Local energies for hard-core bosons on an open chain of five sites

The bonds ⟨ij⟩ are 1–2, 2–3, 3–4, 4–5. N bosons, at most one to a site, have H = Σ [V nᵢnⱼ − t(bᵢ†bⱼ + bⱼ†bᵢ)]. Enclose the lowest eigenvalue E₀ for
  (a) N = 3; t = 2; V = 1
  (b) N = 3; t = 2; V = 3
  (c) N = 3; t = 1; V = 3

Bounds are rounded outwards (lower ones down, upper ones up). Percentages come from the rounded numbers as printed.

(a) No off-diagonal element is positive, so by Perron–Frobenius some ground state is nonnegative and has every symmetry. Up to the site permutation (1 5)(2 4), the amplitudes (with their weights) are ψ₁ on 11100 (2), ψ₂ on 11010 (2), ψ₃ on 11001 (2), ψ₄ on 10110 (2), ψ₅ on 10101 (1), ψ₆ on 01110 (1). The weight w counts the configurations that share an amplitude. H is symmetric for the squared norm Σ wψ², and ⟨H⟩ = Σ wψ(Hψ)/Σ wψ². On the amplitudes, H acts as
  (Hψ)₁ = 2ψ₁ − 2ψ₂
  (Hψ)₂ = −2ψ₁ + ψ₂ − 2ψ₃ − 2ψ₄
  (Hψ)₃ = −2ψ₂ + ψ₃ − 2ψ₅
  (Hψ)₄ = −2ψ₂ + ψ₄ − 2ψ₅ − 2ψ₆
  (Hψ)₅ = −4ψ₃ − 4ψ₄
  (Hψ)₆ = −4ψ₄ + 2ψ₆
The row sums are 0, −5, −3, −5, −8, −2, so E₀ ≥ −8 (Gershgorin).

For any positive ψ, the lowest level is a weighted average of the entry-by-entry ratios Hψ/ψ, as the overlap of ψ with that nonnegative ground state shows. So the least ratio is a lower bound (Barta), while ⟨H⟩ is an upper bound. ψ = (1, 2, 2, 3, 4, 2) gives Hψ = (−2, −10, −10, −13, −20, −8), with ratios of about −2, −5, −5, −4.33, −5, −4. The least gives E₀ ≥ −5, and ⟨H⟩ = (−4 − 40 − 40 − 78 − 80 − 16)/(2 + 8 + 8 + 18 + 16 + 4) = −129/28 ≤ −4.6071.

ψ = (3, 8, 8, 10, 15, 6) gives Hψ = (−10, −34, −38, −48, −72, −28), with ratios of about −3.33, −4.25, −4.75, −4.8, −4.8, −4.67. The least gives E₀ ≥ −24/5 = −4.8, and ⟨H⟩ = (−60 − 544 − 608 − 960 − 1080 − 168)/(18 + 128 + 128 + 200 + 225 + 36) = −228/49 ≤ −4.6530.

ψ = (10, 32, 36, 45, 69, 27) gives Hψ = (−44, −150, −166, −211, −324, −126), with ratios of about −4.4, −4.69, −4.61, −4.69, −4.70, −4.67. The least gives E₀ ≥ −108/23 ≥ −4.6957, and ⟨H⟩ = (−880 − 9600 − 11952 − 18990 − 22356 − 3402)/(200 + 2048 + 2592 + 4050 + 4761 + 729) = −3359/719 ≤ −4.6717.

Hence −4.6957 ≤ E₀ ≤ −4.6717, a gap of 0.51% of the trial energy's depth below the best unsymmetrized configuration (at 0). Numerically (uncertified) E₀ ≈ −4.6721, so the lower bound has 98% of the slack.

(b) Now
  (Hψ)₁ = 6ψ₁ − 2ψ₂
  (Hψ)₂ = −2ψ₁ + 3ψ₂ − 2ψ₃ − 2ψ₄
  (Hψ)₃ = −2ψ₂ + 3ψ₃ − 2ψ₅
  (Hψ)₄ = −2ψ₂ + 3ψ₄ − 2ψ₅ − 2ψ₆
  (Hψ)₅ = −4ψ₃ − 4ψ₄
  (Hψ)₆ = −4ψ₄ + 6ψ₆
The row sums are 4, −3, −1, −3, −8, 2, so E₀ ≥ −8.

ψ = (1, 2, 2, 2, 4, 1) gives Hψ = (2, −4, −6, −8, −16, −2), with ratios 2, −2, −3, −4, −4, −2. The least gives E₀ ≥ −4, and ⟨H⟩ = (4 − 16 − 24 − 32 − 64 − 2)/(2 + 8 + 8 + 8 + 16 + 1) = −134/43 ≤ −3.1162.

ψ = (2, 6, 8, 9, 19, 4) gives Hψ = (0, −20, −26, −31, −68, −12), with ratios of about 0, −3.33, −3.25, −3.44, −3.58, −3. The least gives E₀ ≥ −68/19 ≥ −3.5790, and ⟨H⟩ = (−240 − 416 − 558 − 1292 − 48)/(8 + 72 + 128 + 162 + 361 + 16) = −2554/747 ≤ −3.4190.

ψ = (5, 23, 32, 37, 80, 16) gives Hψ = (−16, −79, −110, −127, −276, −52), with ratios of about −3.2, −3.43, −3.44, −3.43, −3.45, −3.25. The least gives E₀ ≥ −3.45, and ⟨H⟩ = (−160 − 3634 − 7040 − 9398 − 22080 − 832)/(50 + 1058 + 2048 + 2738 + 6400 + 256) ≤ −3.4377.

Hence −3.45 ≤ E₀ ≤ −3.4377, a gap of 0.36% of the trial energy's depth below the best unsymmetrized configuration (at 0). Numerically E₀ ≈ −3.4379, so the lower bound has 98% of the slack.

(c) Now
  (Hψ)₁ = 6ψ₁ − ψ₂
  (Hψ)₂ = −ψ₁ + 3ψ₂ − ψ₃ − ψ₄
  (Hψ)₃ = −ψ₂ + 3ψ₃ − ψ₅
  (Hψ)₄ = −ψ₂ + 3ψ₄ − ψ₅ − ψ₆
  (Hψ)₅ = −2ψ₃ − 2ψ₄
  (Hψ)₆ = −2ψ₄ + 6ψ₆
The row sums are 5, 0, 1, 0, −4, 4, so E₀ ≥ −4.

ψ = (1, 2, 2, 2, 6, 1) gives Hψ = (4, 1, −2, −3, −8, 2), with ratios of about 4, 0.5, −1, −1.5, −1.33, 2. The least gives E₀ ≥ −3/2 = −1.5, and ⟨H⟩ = (8 + 4 − 8 − 12 − 48 + 2)/(2 + 8 + 8 + 8 + 36 + 1) = −6/7 ≤ −0.8571.

ψ = (1, 3, 5, 6, 18, 2) gives Hψ = (3, −3, −6, −5, −22, 0), with ratios of about 3, −1, −1.2, −0.83, −1.22, 0. The least gives E₀ ≥ −11/9 ≥ −1.2223, and ⟨H⟩ = (6 − 18 − 60 − 60 − 396)/(2 + 18 + 50 + 72 + 324 + 4) = −264/235 ≤ −1.1234.

ψ = (1, 7, 13, 14, 47, 4) gives Hψ = (−1, −7, −15, −16, −54, −4), with ratios of about −1, −1, −1.15, −1.14, −1.15, −1. The least gives E₀ ≥ −15/13 ≥ −1.1539, and ⟨H⟩ = (−2 − 98 − 390 − 448 − 2538 − 16)/(2 + 98 + 338 + 392 + 2209 + 16) = −3492/3055 ≤ −1.1430.

Hence −1.1539 ≤ E₀ ≤ −1.1430, a gap of 0.95% of the trial energy's depth below the best unsymmetrized configuration (at 0). Numerically E₀ ≈ −1.1433, so the lower bound has 97% of the slack.